# Turning a rounded numerical certificate into a proof: one C–S π bond and one lone pair of thioformaldehyde with its C–H3 and C–H4 bonds stretched to 2.25 Å

Thioformaldehyde (CH₂S, SMILES C=S), with its C–H3 and C–H4 bonds stretched from 1.08 to 2.25 Å. Bond lengths in Å: C–S 1.60. We keep 4 electrons in 3 localized RHF/cc-pVDZ orbitals, and freeze the other 20. Filled in the mean field: 1 = s(S), 2 = π(C–S). Empty: 3 = π*(C–S).

H = Σ h_pq E_pq + ½ Σ (pq|rs) (E_pq E_rs − δ_qr E_ps), where E_pq = a†_p↑ a_q↑ + a†_p↓ a_q↓. It is defined by these rounded integrals, in units of 10 millihartree, with h_pq = h_qp and (pq|rs) = (qp|rs) = (rs|pq). Any others are zero.
h11 = −211, h22 = −163, h33 = −98, h23 = 20
(11|11) = 57, (11|22) = 42, (11|33) = 27, (22|22) = 43, (22|33) = 32, (33|33) = 44
(12|12) = 7, (13|13) = 2, (23|23) = 6
(11|23) = −9, (22|23) = −5, (33|23) = 6
(12|13) = −4

Proved bounds are rounded outwards, and the gaps between them come from the printed numbers. Means, estimates and other approximate numbers below are rounded one at a time, so a list of them can miss its exact total in the last digit, and one that shows as zero may just be small.

Let E be the lowest energy of 4 electrons with total spin 0. A numerical solver can find a sum of squares that nearly equals H − L, but its output is inexact, so it proves nothing as it stands. The aim is to repair it while giving up as little of L as possible. We keep very few digits here, so that the cost of each step shows.

## A trial state

H is small enough to diagonalize numerically, so we use the ground state and its energy to choose a short trial state, allowing up to nine configurations and 30 determinants in all. For an upper bound, mix these configurations, where |220⟩ means a†_1↑ a†_1↓ a†_2↑ a†_2↓ acting on the vacuum, and so on:
φ1 = |220⟩
φ2 = |202⟩
The determinant |220⟩ has the energy −2·211 − 2·163 + 57 + 43 + 4·42 − 2·7 = −494. By the Slater–Condon rules, the lower triangle of ⟨φi|H + 494|φj⟩ is
φ1: 0
φ2: 6, 81
Take ψ = 50 φ1 − 4 φ2. Then ⟨ψ|H + 494|ψ⟩ = −1104 and ⟨ψ|ψ⟩ = 2516, so E ≤ −494 − 1104/2516 ≤ −494.43.

## The solver's answer

Let e_pqrs = E_pq E_rs − δ_qr E_ps, n_p = E_pp and T_pq = E_pq + E_qp, with numbers in place of subscripts, as in e1123, let N count the electrons, and let S² be the square of their total spin. P_pp = a_p↓ a_p↑ and P_pq = a_q↓ a_p↑ + a_p↓ a_q↑ remove singlet pairs. R_pq = (√2 a_q↑ a_p↑, a_q↓ a_p↑ + a_q↑ a_p↓, √2 a_q↓ a_p↓) removes a triplet pair. S_pq = ½ a_p† σ a_q, with σ the Pauli matrices, is a spin vector. Products of vectors are summed over their components. We give the solver a small penalty, refined over three runs, that favours using fewer operators. The solver says that H − L ≈ Σ G_XY X†Y + Z, with L = −494.46, where
Z = (N − 4)(−116.8 + 28.8 n1 + 25.5 n2 + 9.5 n3 − 3.2 T23) + 11.6 S²
vanishes on the states in question. G should be positive semidefinite, which would make the first part a sum of squares. It has these blocks, shown by their lower triangles.

Block 1:
P11: 0
P22: 0, 0.2
P33: 0.4, 3.1, 42.3
P23: 0.1, 0.7, 9.5, 2.1

Block 2:
P11†: 16.8
P22†: 12.4, 9.2
P33†: 1.1, 0.8, 0.1
P23†: −3.3, −2.4, −0.2, 0.6

Block 3:
n1: 0
n2: 0, 0
E23: 0.1, −0.1, 14.8
E32: 0, 0, 1.1, 0.1
n3: 0, 0, −0.1, 0, 0

Block 4:
E12: 21.7
E13: −1, 16.4
E21: −1.8, −0.1, 0.2
E31: 0, 0.2, 0, 0

Block 5:
S12: 12.8
S13: 11.9, 11
S21: 1.2, 1.1, 0.1
S31: −0.1, −0.1, 0, 0

## What is wrong with it

First, the identity isn't exact. To find the error ε = H − L − Z − Σ G X†Y, put everything in normal order, using
P_pr†P_qs = e_pqrs + e_psrq, halved for each P with two equal indices
E_qp†E_rs = e_pqrs + δ_qr E_ps
S_qp†S_rs = ¾ δ_qr E_ps − ¼ e_pqrs − ½ e_psrq
The adjoints of P and R give the same two-electron terms, along with one-electron terms and constants from their commutators. An operator and its adjoint have the same mean in a real state, so we count them together. For example, here are a few coefficients in H, less those in Z and in each block that has them:
e1123: −18 + 6.4 − 0.2 + 11.9 = 0.1
e1213: −8 − 0.2 + 6.6 + 0.2 + 1.5 = 0.1
e1313: 2 − 0.4 − 1.1 − 0.4 − 0.15 = −0.05
e2233: 32 − 29.2 − 2.1 − 0.6 = 0.1
e2323: 6 − 3.1 − 0.8 − 2.2 = −0.1
Altogether,
ε = −0.04 + 0.025 E11 − 0.05 E23 − 0.15 E33 − 0.05 e1122 + 0.1 e1123 + 0.1 e1213 − 0.075 e1221 − 0.05 e1231 − 0.05 e1313 − 0.05 e1331 + 0.1 e2233 − 0.1 e2323

Second, an optimal G has eigenvalues at zero, and rounding pushes some of them below it. The blocks' lowest eigenvalues, rounded down and checked exactly, are −0.052, −0.056, −0.009, −0.003 and −0.038.

## The crudest repair

The mean of each E is at most 2 in size, and that of each e at most 4. Adding up the sizes of the coefficients gives ε ≥ −0.04 − 2·0.225 − 4·0.675 = −3.19. A block whose lowest eigenvalue is −η is at least −η Σ X†X, and each X†X is at most its largest eigenvalue:
block 1: Σ X†X ≤ 1 + 1 + 1 + 2 = 5
block 2: Σ X†X ≤ 1 + 1 + 1 + 2 = 5
block 3: Σ X†X ≤ 4 + 4 + 2 + 2 + 4 = 16
block 4: Σ X†X ≤ 2 + 2 + 2 + 2 = 8
block 5: Σ X†X ≤ 1.5 + 1.5 + 1.5 + 1.5 = 6
So E ≥ −494.46 − 3.19 − 5·0.052 − 5·0.056 − 16·0.009 − 8·0.003 − 6·0.038 = −498.586.

## Using the number of pairs

That allows every term of ε to be as bad as the limits of 2 and 4 permit, all at once, although its mean in ψ is only about −0.03. A better way is to treat ε like a Hamiltonian. For a fixed number of particles it is a constant plus a sum over pairs, with its one-particle part shared among each particle's partners. So it is at least that constant, plus the number of singlet pairs times the lowest singlet eigenvalue of that two-particle matrix, and the same for triplets. Here the electrons form 3 singlet and 3 triplet pairs, and the 2 holes 1 and 0. With the eigenvalues rounded down,
by electrons, ε ≥ −0.04 − 3·0.172 − 3·0.047 = −0.697
by holes, ε ≥ 0.16 − 0.512 = −0.352

The same method applies to the sum of the terms −η Σ X†X, whose mean in ψ is about −0.31. By electrons, it is at least −0.28 − 3·0.193 + 3·0.04 = −0.739. By holes, it is at least −0.368 − 0.094 = −0.462. So E ≥ −494.46 − 0.352 − 0.462 = −495.274.

## Letting the pair blocks absorb the errors

An error only matters in the directions where G is nearly zero. Elsewhere G can absorb it for nothing. The blocks of P and R are themselves a two-particle matrix for electrons, and those of their adjoints are one for holes. So add ε, and the terms −η Σ X†X of all the other blocks, to one of these before taking its lowest eigenvalues.
With block 1, by electrons, the sum is at least −0.32 − 3·0.193 − 3·0.007 = −0.92.
With block 2, by holes, the sum is at least −0.208 − 0.377 = −0.585.
So E ≥ −494.46 − 0.585 = −495.045.
We try the remaining repairs only by holes.

## Raising only the cheap diagonal entries

Adding η to every diagonal entry of a block costs η times the mean of Σ X†X. It may be cheaper to raise only the entries that its negative directions need, and among those to prefer an X†X with a small mean in ψ.
In block 1 the means are about 1.00, 0.99, 0.01 and 0.00. Adding 0.04 for P11, 0.06 for P22 and 0.08 for P23 makes it positive.
In block 3 the means are about 4.00, 3.97, 0.01, 1.99 and 0.03. Adding 0.01 for n1, 0.01 for n2, 0.01 for E32 and 0.04 for n3 makes it positive.
In block 4 the means are about 0.00, 0.00, 0.01 and 1.99. Adding 0.01 for E31 makes it positive.
In block 5 the means are about 0.00, 0.00, 0.01 and 1.49. Adding 0.08 for S13, 0.04 for S21 and 0.01 for S31 makes it positive.
With these in place of the terms in η, the sum by holes is at least −0.34 − 0.286 = −0.626. So E ≥ −494.46 − 0.626 = −495.086.

## Writing out the squares instead

Another way to make a block positive is to write it as explicit squares. Complete the square on its largest diagonal entry, round the coefficients, and repeat until only rounding errors are left. Squares are positive however they are rounded, and what is left of the block joins ε.
block 1: 42.3|P33 + 0.01 P11 + 0.07 P22 + 0.22 P23|²
block 3: 14.8|E23 + 0.01 n1 − 0.01 n2 + 0.07 E32 − 0.01 n3|²
block 4: 21.7|E12 − 0.05 E13 − 0.08 E21|² + 16.3|E13 − 0.01 E21 + 0.01 E31|²
block 5: 12.8|S12 + 0.93 S13 + 0.09 S21 − 0.01 S31|²
With no terms in η, the sum by holes is then at least 0.24794 − 0.557 = −0.30906. So E ≥ −494.46 − 0.30906 = −494.76906.

## What each repair costs

| repair | loss from L, in millihartree |
| --- | --- |
| adding up the sizes | 41.3 |
| counting pairs | 8.14 |
| absorbing the errors | 5.85 |
| raising only the cheap entries | 6.26 |
| writing out the squares | 3.09 |

## Result

So, rounding outwards, −494.77 ≤ E ≤ −494.43 is proved for this Hamiltonian. The window is 0.34 wide (about 3.4 millihartree). Diagonalizing in floating point gives E ≈ −494.46, which isn't part of the proof.

# The same method for the π electrons of the cation [CH2+]OS with the three bonds at C each 40° out of plane

The cation CH₃OS⁺ (SMILES [CH2+]OS), with the three bonds at C each 40° out of plane. Bond lengths in Å: C–O 1.25. We keep 4 electrons in 3 localized RHF/def2-SVP orbitals, and freeze the other 28. Filled in the mean field: 1 = π(C–O), 2 = p(S). Empty: 3 = π*(C–O).

H = Σ h_pq E_pq + ½ Σ (pq|rs) (E_pq E_rs − δ_qr E_ps), where E_pq = a†_p↑ a_q↑ + a†_p↓ a_q↓. It is defined by these rounded integrals, in units of 5 millihartree, with h_pq = h_qp and (pq|rs) = (qp|rs) = (rs|pq). Any others are zero.
h11 = −410, h22 = −326, h33 = −294, h12 = −22, h13 = 35, h23 = 4
(11|11) = 117, (11|22) = 55, (11|33) = 99, (22|22) = 89, (22|33) = 52, (33|33) = 107
(12|12) = 3, (13|13) = 28, (23|23) = 9
(11|12) = 3, (11|13) = −20, (11|23) = −12, (22|12) = 4, (22|13) = −6, (22|23) = 12, (33|12) = −4, (33|13) = 5, (33|23) = −16
(12|13) = −7, (12|23) = 3, (13|23) = −5

Let E be the lowest energy of 4 electrons with total spin 0.

## A trial state

H is small enough to diagonalize numerically, so we use the ground state and its energy to choose a short trial state, allowing up to nine configurations and 30 determinants in all. For an upper bound, mix these configurations, where |↑↓2⟩ means a†_1↑ a†_2↓ a†_3↑ a†_3↓ acting on the vacuum, and so on:
φ1 = |220⟩
φ2 = |022⟩
φ3 = |↑↓2⟩ − |↓↑2⟩
φ4 = |202⟩
φ5 = |↑2↓⟩ − |↓2↑⟩
The determinant |220⟩ has the energy −2·410 − 2·326 + 117 + 89 + 4·55 − 2·3 = −1052. By the Slater–Condon rules, the lower triangle of ⟨φi|H + 1052|φj⟩ is
φ1: 0
φ2: 28, 198
φ3: 10, −42, 316
φ4: 9, 3, −44, 208
φ5: 0, 50, −4, −6, 228
Take ψ = 100 φ1 − 16 φ2 − 6 φ3 − 5 φ4 + 3 φ5. Then ⟨ψ|H + 1052|ψ⟩ = −55984 and ⟨ψ|ψ⟩ = 10371, so E ≤ −1052 − 55984/10371 ≤ −1057.39.

## The solver's answer

Here we let the solver use only the P and R and their adjoints. The solver says that H − L ≈ Σ G_XY X†Y + Z, with L = −1057.42, where
Z = (N − 4)(−132.3 + 28.4 n1 + 12.1 n2 + 8.8 n3 − 16.4 T12 − 4.2 T13 − 11.7 T23) + 19.2 S²
vanishes on the states in question. G should be positive semidefinite, which would make the first part a sum of squares. It has these blocks, shown by their lower triangles.

Block 1:
P11: 2.7
P22: 0.9, 0.3
P33: 17.7, 6, 116.5
P12: −1, −0.3, −6.5, 0.4
P13: 1.2, 0.4, 7.7, −0.4, 0.5
P23: −0.7, −0.2, −4.6, 0.3, −0.3, 0.2

Block 2:
P11†: 86.3
P22†: 2.1, 93.2
P33†: 10.3, 3, 1.7
P12†: 20.4, 20.7, 1.5, 22.8
P13†: −17, 2.6, 1.4, −3.2, 58.8
P23†: −6.3, 24, 0.3, 0.3, 4, 34.2

Block 3:
R12†: 0.9
R13†: 3.4, 12.1
R23†: 2.4, 8.7, 6.2

## What is wrong with it

First, the identity isn't exact. To find the error ε = H − L − Z − Σ G X†Y, put everything in normal order, using
P_pr†P_qs = e_pqrs + e_psrq, halved for each P with two equal indices
R_pr†R_qs = e_pqrs − e_psrq
For example, here are a few coefficients in H, less those in Z and in each block that has them:
e1123: −24 + 23.4 + 0.8 + 6.4 − 6.8 = −0.2
e1221: 3 + 19.2 − 0.4 − 22.8 + 0.9 = −0.1
e1333: 10 + 8.4 − 15.4 − 2.8 = 0.2
e2223: 24 + 23.4 + 0.4 − 48 = −0.2
e2233: 52 − 11.3 − 0.2 − 34.2 − 6.2 = 0.1
Altogether,
ε = 0.22 − 0.2 E13 − 0.3 E22 + 0.4 E23 − 0.1 E33 − 0.2 e1123 − 0.1 e1221 + 0.2 e1333 + 0.05 e2222 − 0.2 e2223 + 0.1 e2233

Second, an optimal G has eigenvalues at zero, and rounding pushes some of them below it. The blocks' lowest eigenvalues, rounded down and checked exactly, are −0.047, 0.011 and −0.07.

## The crudest repair

Adding up the sizes of the coefficients gives ε ≥ 0.22 − 2·1 − 4·0.85 = −5.18. A block whose lowest eigenvalue is −η is at least −η Σ X†X, and each X†X is at most its largest eigenvalue:
block 1: Σ X†X ≤ 1 + 1 + 1 + 2 + 2 + 2 = 9
block 3: Σ X†X ≤ 6 + 6 + 6 = 18
So E ≥ −1057.42 − 5.18 − 9·0.047 − 18·0.07 = −1064.283.

## Using the number of pairs

That allows every term of ε to be as bad as the limits of 2 and 4 permit, all at once, although its mean in ψ is only about −0.09. A better way is to treat ε like a Hamiltonian. Here the electrons form 3 singlet and 3 triplet pairs, and the 2 holes 1 and 0. With the eigenvalues rounded down,
by electrons, ε ≥ 0.22 − 3·0.23 − 3·0.067 = −0.671
by holes, ε ≥ 0.12 − 0.382 = −0.262

The same method applies to the sum of the terms −η Σ X†X, whose mean in ψ is about −0.19. By electrons, it is at least −1.26 + 3·0.186 + 3·0.14 = −0.282. By holes, it is at least −0.423 + 0.188 = −0.235. So E ≥ −1057.42 − 0.262 − 0.235 = −1057.917.

## Letting the pair blocks absorb the errors

The blocks of P and R are themselves a two-particle matrix for electrons, and those of their adjoints are one for holes. So add ε, and the terms −η Σ X†X of all the other blocks, to one of these before taking its lowest eigenvalues.
With block 1, by electrons, the sum is at least −1.04 + 3·0.096 + 3·0.073 = −0.533.
With blocks 2 and 3, by holes, the sum is at least −0.303 + 0.035 = −0.268.
So E ≥ −1057.42 − 0.268 = −1057.688.
We try the remaining repairs only by holes.

## Raising only the cheap diagonal entries

In block 1 the means are about 0.97, 0.99, 0.03, 1.94, 0.02 and 0.06. Adding 0.01 for P11, 0.04 for P22, 0.02 for P12, 0.18 for P13 and 0.06 for P23 makes it positive.
With these in place of the terms in η, the sum by holes is at least −0.45 + 0.276 = −0.174. So E ≥ −1057.42 − 0.174 = −1057.594.

## Writing out the squares instead

block 1: 117|P33 + 0.15 P11 + 0.05 P22 − 0.06 P12 + 0.07 P13 − 0.04 P23|²
With no terms in η, the sum by holes is then at least −0.4684 + 0.455 = −0.0134. So E ≥ −1057.42 − 0.0134 = −1057.4334.

## What each repair costs

| repair | loss from L, in millihartree |
| --- | --- |
| adding up the sizes | 34.3 |
| counting pairs | 2.49 |
| absorbing the errors | 1.34 |
| raising only the cheap entries | 0.870 |
| writing out the squares | 0.0670 |

## Result

So, rounding outwards, −1057.44 ≤ E ≤ −1057.39 is proved for this Hamiltonian. The window is 0.05 wide (about 0.25 millihartree). Diagonalizing in floating point gives E ≈ −1057.40, which isn't part of the proof.

# The same method for one C=C bond of vinylcyclopropane

Vinylcyclopropane (C₅H₈, SMILES C=CC1CC1, with its heavy atoms numbered from the left). Bond lengths in Å: C1–C2 1.32. We keep 4 electrons in 4 localized RHF/6-31G* orbitals, and freeze the other 34. Filled in the mean field: 1 = σ(C1–C2), 2 = π(C1–C2). Empty: 3 = π*(C1–C2), 4 = σ*(C1–C2). Only the repulsion integrals that round to at least 20 millihartree in size are kept, and the mean field of the others is included in h.

H = Σ h_pq E_pq + ½ Σ (pq|rs) (E_pq E_rs − δ_qr E_ps), where E_pq = a†_p↑ a_q↑ + a†_p↓ a_q↓. It is defined by these rounded integrals, in millihartree, with h_pq = h_qp and (pq|rs) = (qp|rs) = (rs|pq). Any others are zero.
h11 = −2617, h22 = −1802, h33 = −1518, h44 = −1267
(11|11) = 774, (11|22) = 522, (11|33) = 519, (11|44) = 690, (22|22) = 455, (22|33) = 463, (22|44) = 502, (33|33) = 500, (33|44) = 526, (44|44) = 672
(12|12) = 68, (13|13) = 24, (14|14) = 143, (23|23) = 133, (24|24) = 28, (34|34) = 41
(12|34) = 48, (13|24) = 26, (14|23) = 105

Let E be the lowest energy of 4 electrons with total spin 0.

## A trial state

H is small enough to diagonalize numerically, so we use the ground state and its energy to choose a short trial state, allowing up to nine configurations and 30 determinants in all. For an upper bound, mix these configurations, where |2200⟩ means a†_1↑ a†_1↓ a†_2↑ a†_2↓ acting on the vacuum, and so on:
φ1 = |2200⟩
φ2 = |2020⟩
φ3 = |↑↑↓↓⟩ − 2|↑↓↑↓⟩ + |↑↓↓↑⟩ + |↓↑↑↓⟩ − 2|↓↑↓↑⟩ + |↓↓↑↑⟩
φ4 = |0202⟩
φ5 = |0022⟩
φ6 = |2002⟩
The determinant |2200⟩ has the energy −2·2617 − 2·1802 + 774 + 455 + 4·522 − 2·68 = −5657. By the Slater–Condon rules, the lower triangle of ⟨φi|H + 5657|φj⟩ is
φ1: 0
φ2: 133, 689
φ3: 630, 342, 21786
φ4: 143, 0, 342, 2598
φ5: 0, 143, 630, 133, 3281
φ6: 28, 41, −288, 68, 24, 1809
Take ψ = 200 φ1 − 34 φ2 − 5 φ3 − 10 φ4 + 3 φ5 − 3 φ6. Then ⟨ψ|H + 5657|ψ⟩ = −1929856 and ⟨ψ|ψ⟩ = 41574, so E ≤ −5657 − 1929856/41574 ≤ −5703.4.

## The solver's answer

Here we let the solver use only one-electron operators and the adjoints of the P and R. The solver says that H − L ≈ Σ G_XY X†Y + Z, with L = −5705.4, where
Z = (N − 4)(−1262 + 492 n1 + 204 n2 + 148 n3 + 501 n4) − 456 S²
vanishes on the states in question. G should be positive semidefinite, which would make the first part a sum of squares. It has these blocks, shown by their lower triangles.

Block 1:
P11†: 77
P22†: 102, 135
P33†: 19, 26, 5
P44†: 8, 10, 2, 1

Block 2:
R14†: 17
R23†: 31, 56

Block 3:
n1: 42
n2: −42, 42
n3: −42, 42, 41
n4: 44, −44, −43, 46

Block 4:
E12: 233
E21: −17, 14
E34: 35, 25, 66
E43: 105, −6, 20, 48

Block 5:
E13: 88
E24: 62, 230
E31: 1, −1, 0
E42: 1, 7, 0, 0

Block 6:
E14: 557
E23: 139, 198
E32: 68, 45, 13
E41: 42, 23, 7, 4

Block 7:
S11: 704
S22: 635, 572
S33: 517, 466, 379
S44: 720, 650, 529, 737

Block 8:
S13: 14
S24: 23, 37
S31: −1, −2, 0
S42: −1, −2, 0, 0

Block 9:
S14: 548
S23: 161, 47
S32: −39, −12, 3
S41: −35, −10, 2, 2

## What is wrong with it

First, the identity isn't exact.
For example, here are a few coefficients in H, less those in Z and in each block that has them:
e1111: 387 − 834 − 38.5 − 42 + 528 = 0.5
e1144: 690 − 1221 − 17 − 88 + 360 + 275 = −1
e1441: 143 − 456 + 17 − 561 + 720 + 137.5 = 0.5
e2233: 463 − 580 − 56 − 84 + 233 + 25 = 1
e2332: 133 − 456 + 56 − 211 + 466 + 12.5 = 0.5
Altogether,
ε = 1.4 + 1.5 E11 − 2.25 E22 − 2 E33 + 1.5 E44 + 0.5 e1111 − 0.5 e1122 + 0.5 e1133 − e1144 − e1234 − e1243 + 1.5 e1313 + 1.5 e1324 + 0.5 e1331 + 1.5 e1342 − 1.5 e1414 + 0.5 e1423 − 0.5 e1432 + 0.5 e1441 + e2222 + e2233 + 0.5 e2244 − e2323 + 0.5 e2332 + e2424 + 1.25 e2442 + 0.75 e3333 − 0.5 e3344 − e3434 − 0.75 e4444

Second, an optimal G has eigenvalues at zero, and rounding pushes some of them below it. The blocks' lowest eigenvalues, rounded down and checked exactly, are −0.6, −0.13, −0.85, 0.05, −0.24, −0.39, −0.95, −0.49 and −0.63.

## The crudest repair

Adding up the sizes of the coefficients gives ε ≥ 1.4 − 2·7.25 − 4·21.75 = −100.1. A block whose lowest eigenvalue is −η is at least −η Σ X†X, and each X†X is at most its largest eigenvalue:
block 1: Σ X†X ≤ 1 + 1 + 1 + 1 = 4
block 2: Σ X†X ≤ 6 + 6 = 12
block 3: Σ X†X ≤ 4 + 4 + 4 + 4 = 16
block 5: Σ X†X ≤ 2 + 2 + 2 + 2 = 8
block 6: Σ X†X ≤ 2 + 2 + 2 + 2 = 8
block 7: Σ X†X ≤ 0.75 + 0.75 + 0.75 + 0.75 = 3
block 8: Σ X†X ≤ 1.5 + 1.5 + 1.5 + 1.5 = 6
block 9: Σ X†X ≤ 1.5 + 1.5 + 1.5 + 1.5 = 6
So E ≥ −5705.4 − 100.1 − 4·0.6 − 12·0.13 − 16·0.85 − 8·0.24 − 8·0.39 − 3·0.95 − 6·0.49 − 6·0.63 = −5837.67.

## Using the number of pairs

That allows every term of ε to be as bad as the limits of 2 and 4 permit, all at once, although its mean in ψ is only about 1.4. A better way is to treat ε like a Hamiltonian. Here the electrons form 3 singlet and 3 triplet pairs, and the 4 holes 3 and 3. With the eigenvalues rounded down,
by electrons, ε ≥ 1.4 − 3·1.71 − 3·1.98 = −9.67
by holes, ε ≥ −3.6 − 3·0.98 − 3·1.15 = −9.99

The same method applies to the sum of the terms −η Σ X†X, whose mean in ψ is about −13.8. By electrons, it is at least −3.96 − 3·2.24 − 3·1.37 = −14.79. By holes, it is at least −13.6 − 3·0.63 + 3·0.24 = −14.77. So E ≥ −5705.4 − 9.67 − 14.77 = −5729.84.

## Letting the pair blocks absorb the errors

The blocks of P and R are themselves a two-particle matrix for electrons, and those of their adjoints are one for holes. So add ε, and the terms −η Σ X†X of all the other blocks, to one of these before taking its lowest eigenvalues.
With blocks 1 and 2, by holes, the sum is at least −17.2 − 3·0.74 − 3·0.31 = −20.35.
So E ≥ −5705.4 − 20.35 = −5725.75.

## Raising only the cheap diagonal entries

In block 3 the means are about 3.97, 3.87, 0.12 and 0.02. Adding 1.8 for n3 and 1.4 for n4 makes it positive.
In block 5 the means are about 0.00, 0.00, 1.92 and 1.92. Adding 0.1 for E31 and 0.3 for E42 makes it positive.
In block 6 the means are about 0.02, 0.07, 1.94 and 1.99. Adding 0.4 for E32 and 0.4 for E41 makes it positive.
In block 7 the means are about 0.01, 0.01, 0.01 and 0.01. Adding 1.7 for S22, 1.3 for S33 and 0.2 for S44 makes it positive.
In block 8 the means are about 0.00, 0.00, 1.45 and 1.45. Adding 1.9 for S13, 0.3 for S31 and 0.3 for S42 makes it positive.
In block 9 the means are about 0.00, 0.04, 1.45 and 1.49. Adding 1.1 for S23, 0.5 for S32 and 0.7 for S41 makes it positive.
With these in place of the terms in η, the sum by holes is at least −16.4 − 3·1.75 − 3·1.57 = −26.36. So E ≥ −5705.4 − 26.36 = −5731.76.

## Writing out the squares instead

block 3: 46|n4 + 0.96 n1 − 0.96 n2 − 0.93 n3|²
block 5: 230|E24 + 0.27 E13 + 0.03 E42|² + 71.2|E13 + 0.01 E31 − 0.01 E42|²
block 6: 557|E14 + 0.25 E23 + 0.12 E32 + 0.08 E41|² + 163|E23 + 0.17 E32 + 0.07 E41|²
block 7: 737|S44 + 0.98 S11 + 0.88 S22 + 0.72 S33|²
block 8: 37|S24 + 0.62 S13 − 0.05 S31 − 0.05 S42|²
block 9: 548|S14 + 0.29 S23 − 0.07 S32 − 0.06 S41|²
With no terms in η, the sum by holes is then at least −0.5016 − 3·1.51 − 3·4.55 = −18.6816. So E ≥ −5705.4 − 18.6816 = −5724.0816.

## What each repair costs

| repair | loss from L, in millihartree |
| --- | --- |
| adding up the sizes | 132 |
| counting pairs | 24.4 |
| absorbing the errors | 20.4 |
| raising only the cheap entries | 26.4 |
| writing out the squares | 18.7 |

## Result

So, rounding outwards, −5724.1 ≤ E ≤ −5703.4 is proved for this Hamiltonian. The window is 20.7 millihartree wide. Diagonalizing in floating point gives E ≈ −5703.7, which isn't part of the proof.

# The same method for two empty orbitals and two lone pairs of vinylcyclopropane with its C1–C2 bond stretched to 3.15 Å

Vinylcyclopropane (C₅H₈, SMILES C=CC1CC1, with its heavy atoms numbered from the left), with its C1–C2 bond stretched from 1.32 to 3.15 Å. We keep 4 electrons in 4 localized RHF/6-31G* orbitals, and freeze the other 34. Filled in the mean field: 1 = sp(C2), 2 = pz(C1). Empty: 3 = pz(C2), 4 = p(C1). Only the repulsion integrals that round to at least 20 millihartree in size are kept, and the mean field of the others is included in h.

H = Σ h_pq E_pq + ½ Σ (pq|rs) (E_pq E_rs − δ_qr E_ps), where E_pq = a†_p↑ a_q↑ + a†_p↓ a_q↓. It is defined by these rounded integrals, in millihartree, with h_pq = h_qp and (pq|rs) = (qp|rs) = (rs|pq). Any others are zero.
h11 = −1425, h22 = −1204, h33 = −1133, h44 = −1293, h14 = 22
(11|11) = 612, (11|22) = 198, (11|33) = 516, (11|44) = 245, (22|22) = 541, (22|33) = 161, (22|44) = 513, (33|33) = 587, (33|44) = 193, (44|44) = 623
(13|13) = 62, (14|14) = 23, (24|24) = 32
(11|14) = 68, (22|14) = −45, (33|14) = 63, (44|14) = −55

Let E be the lowest energy of 4 electrons with total spin 1.

## A trial state

H is small enough to diagonalize numerically, so we use the ground state and its energy to choose a short trial state, allowing up to nine configurations and 30 determinants in all. For an upper bound, mix these configurations, where |2↑0↑⟩ means a†_1↑ a†_1↓ a†_2↑ a†_4↑ acting on the vacuum, and so on:
φ1 = |2↑0↑⟩
φ2 = |0↑2↑⟩
φ3 = |↑↑20⟩
The determinant |2↑0↑⟩ has the energy −2·1425 − 1204 − 1293 + 612 + 2·198 + 2·245 + 513 − 23 − 32 = −3391. By the Slater–Condon rules, the lower triangle of ⟨φi|H + 3391|φj⟩ is
φ1: 0
φ2: 62, 404
φ3: 0, −103, 573
Take ψ = 50 φ1 − 8 φ2 − φ3. Then ⟨ψ|H + 3391|ψ⟩ = −24819 and ⟨ψ|ψ⟩ = 2565, so E ≤ −3391 − 24819/2565 ≤ −3400.6.

## The solver's answer

Here we let the solver use only one-electron operators and the adjoints of the P and R. The solver says that H − L ≈ Σ G_XY X†Y + Z, with L = −3405.9, where
Z = (N − 4)(−795 + 177 n1 + 168 n2 + 177 n3 + 215 n4 − 2 T14)
vanishes on the states in question. G should be positive semidefinite, which would make the first part a sum of squares. It has these blocks, shown by their lower triangles.

Block 1:
P11†: 190
P22†: 0, 10
P33†: 34, 0, 6
P44†: 22, 4, 4, 4
P14†: 8, 1, 1, 1, 0

Block 2:
R14†: 2

Block 3:
n1: 65
E14: 43, 31
n2: −74, −42, 97
n3: 86, 58, −92, 113
E41: 1, 1, −1, 1, 0
n4: −71, −53, 65, −98, −2, 94

Block 4:
E12: 0
E24: −1, 24
E42: 0, 14, 8

Block 5:
E13: 65
E31: 11, 2
E34: −1, 0, 0
E43: −3, −1, −1, 2

Block 6:
S11: 42
S14: −24, 13
S41: −1, 1, 0
S44: 2, −1, 0, 0

Block 7:
S13: 19
S31: −4, 1
S34: −3, 1, 0
S43: −13, 2, 2, 8

## What is wrong with it

First, the identity isn't exact.
For example, here are a few coefficients in H, less those in Z and in each block that has them:
e1111: 306 − 177 − 95 − 65 + 31.5 = 0.5
e1114: 136 + 4 − 16 − 88 − 37.5 = −1.5
e1144: 245 − 392 − 2 + 142 + 7.5 = 0.5
e1444: −110 + 4 − 2 + 110 − 1.5 = 0.5
e4444: 311.5 − 215 − 2 − 94 = 0.5
Altogether,
ε = 3.9 − 2.25 E11 + 2.5 E14 − 1.25 E33 − 1.75 E44 + 0.5 e1111 − 1.5 e1114 + e1122 + 0.5 e1144 + 0.5 e1343 + 0.5 e1414 − 0.75 e1441 + 0.5 e1444 + 0.5 e2222 + 0.5 e3333 + e3344 + e3434 + 0.5 e4444

Second, an optimal G has eigenvalues at zero, and rounding pushes some of them below it. The blocks' lowest eigenvalues, rounded down and checked exactly, are −0.77, 2, −1.03, −0.58, −0.49, −0.76 and −0.96.

## The crudest repair

Adding up the sizes of the coefficients gives ε ≥ 3.9 − 2·7.75 − 4·9.25 = −48.6. A block whose lowest eigenvalue is −η is at least −η Σ X†X, and each X†X is at most its largest eigenvalue:
block 1: Σ X†X ≤ 1 + 1 + 1 + 1 + 2 = 6
block 3: Σ X†X ≤ 4 + 2 + 4 + 4 + 2 + 4 = 20
block 4: Σ X†X ≤ 2 + 2 + 2 = 6
block 5: Σ X†X ≤ 2 + 2 + 2 + 2 = 8
block 6: Σ X†X ≤ 0.75 + 1.5 + 1.5 + 0.75 = 4.5
block 7: Σ X†X ≤ 1.5 + 1.5 + 1.5 + 1.5 = 6
So E ≥ −3405.9 − 48.6 − 6·0.77 − 20·1.03 − 6·0.58 − 8·0.49 − 4.5·0.76 − 6·0.96 = −3496.3.

## Using the number of pairs

That allows every term of ε to be as bad as the limits of 2 and 4 permit, all at once, although its mean in ψ is only about 2.4. A better way is to treat ε like a Hamiltonian. Here the electrons form 2 singlet and 4 triplet pairs, and the 4 holes 2 and 4. With the eigenvalues rounded down,
by electrons, ε ≥ 3.9 − 2·2.31 − 4·1.31 = −5.96
by holes, ε ≥ 8.9 − 2·3.01 − 4·2.06 = −5.36

The same method applies to the sum of the terms −η Σ X†X, whose mean in ψ is about −12.8. By electrons, it is at least −4.62 − 2·4.62 − 4·1.37 = −19.34. By holes, it is at least −16.48 − 2·3.04 + 4·1.06 = −18.32. So E ≥ −3405.9 − 5.36 − 18.32 = −3429.58.

## Letting the pair blocks absorb the errors

The blocks of P and R are themselves a two-particle matrix for electrons, and those of their adjoints are one for holes. So add ε, and the terms −η Σ X†X of all the other blocks, to one of these before taking its lowest eigenvalues.
With blocks 1 and 2, by holes, the sum is at least −7.58 − 2·4.28 − 4·0.53 = −18.26.
So E ≥ −3405.9 − 18.26 = −3424.16.

## Raising only the cheap diagonal entries

In block 3 the means are about 3.90, 0.02, 1.00, 0.10, 0.98 and 1.00. Adding 0.8 for n1, 1.4 for E14, 1.5 for n3 and 0.9 for E41 makes it positive.
In block 4 the means are about 0.02, 0.00 and 0.00. Adding 0.6 for E12 and 0.8 for E42 makes it positive.
In block 5 the means are about 0.05, 1.95, 0.97 and 0.03. Adding 0.4 for E34 and 1.1 for E43 makes it positive.
In block 6 the means are about 0.00, 0.02, 0.73 and 0.75. Adding 2.1 for S14, 0.2 for S41 and 0.2 for S44 makes it positive.
In block 7 the means are about 0.04, 1.46, 0.73 and 0.02. Adding 0.4 for S31, 1 for S34 and 3.1 for S43 makes it positive.
With these in place of the terms in η, the sum by holes is at least −0.3 − 2·5.53 − 4·3.04 = −23.52. So E ≥ −3405.9 − 23.52 = −3429.42.

## Writing out the squares instead

block 3: 113|n3 + 0.76 n1 + 0.51 E14 − 0.81 n2 + 0.01 E41 − 0.87 n4|² + 22.9|n2 − 0.19 n1 + 0.2 E14 − 0.64 n4|²
block 4: 24|E24 − 0.04 E12 + 0.58 E42|²
block 5: 65|E13 + 0.17 E31 − 0.02 E34 − 0.05 E43|² + 1.84|E43 − 0.24 E31 − 0.58 E34|²
block 6: 42|S11 − 0.57 S14 − 0.02 S41 + 0.05 S44|²
block 7: 19|S13 − 0.21 S31 − 0.16 S34 − 0.68 S43|²
With no terms in η, the sum by holes is then at least 7.35996 − 2·5.12 − 4·2.18 = −11.60004. So E ≥ −3405.9 − 11.60004 = −3417.50004.

## What each repair costs

| repair | loss from L, in millihartree |
| --- | --- |
| adding up the sizes | 90.4 |
| counting pairs | 23.7 |
| absorbing the errors | 18.3 |
| raising only the cheap entries | 23.5 |
| writing out the squares | 11.6 |

## Result

So, rounding outwards, −3417.6 ≤ E ≤ −3400.6 is proved for this Hamiltonian. The window is 17.0 millihartree wide. Diagonalizing in floating point gives E ≈ −3400.9, which isn't part of the proof.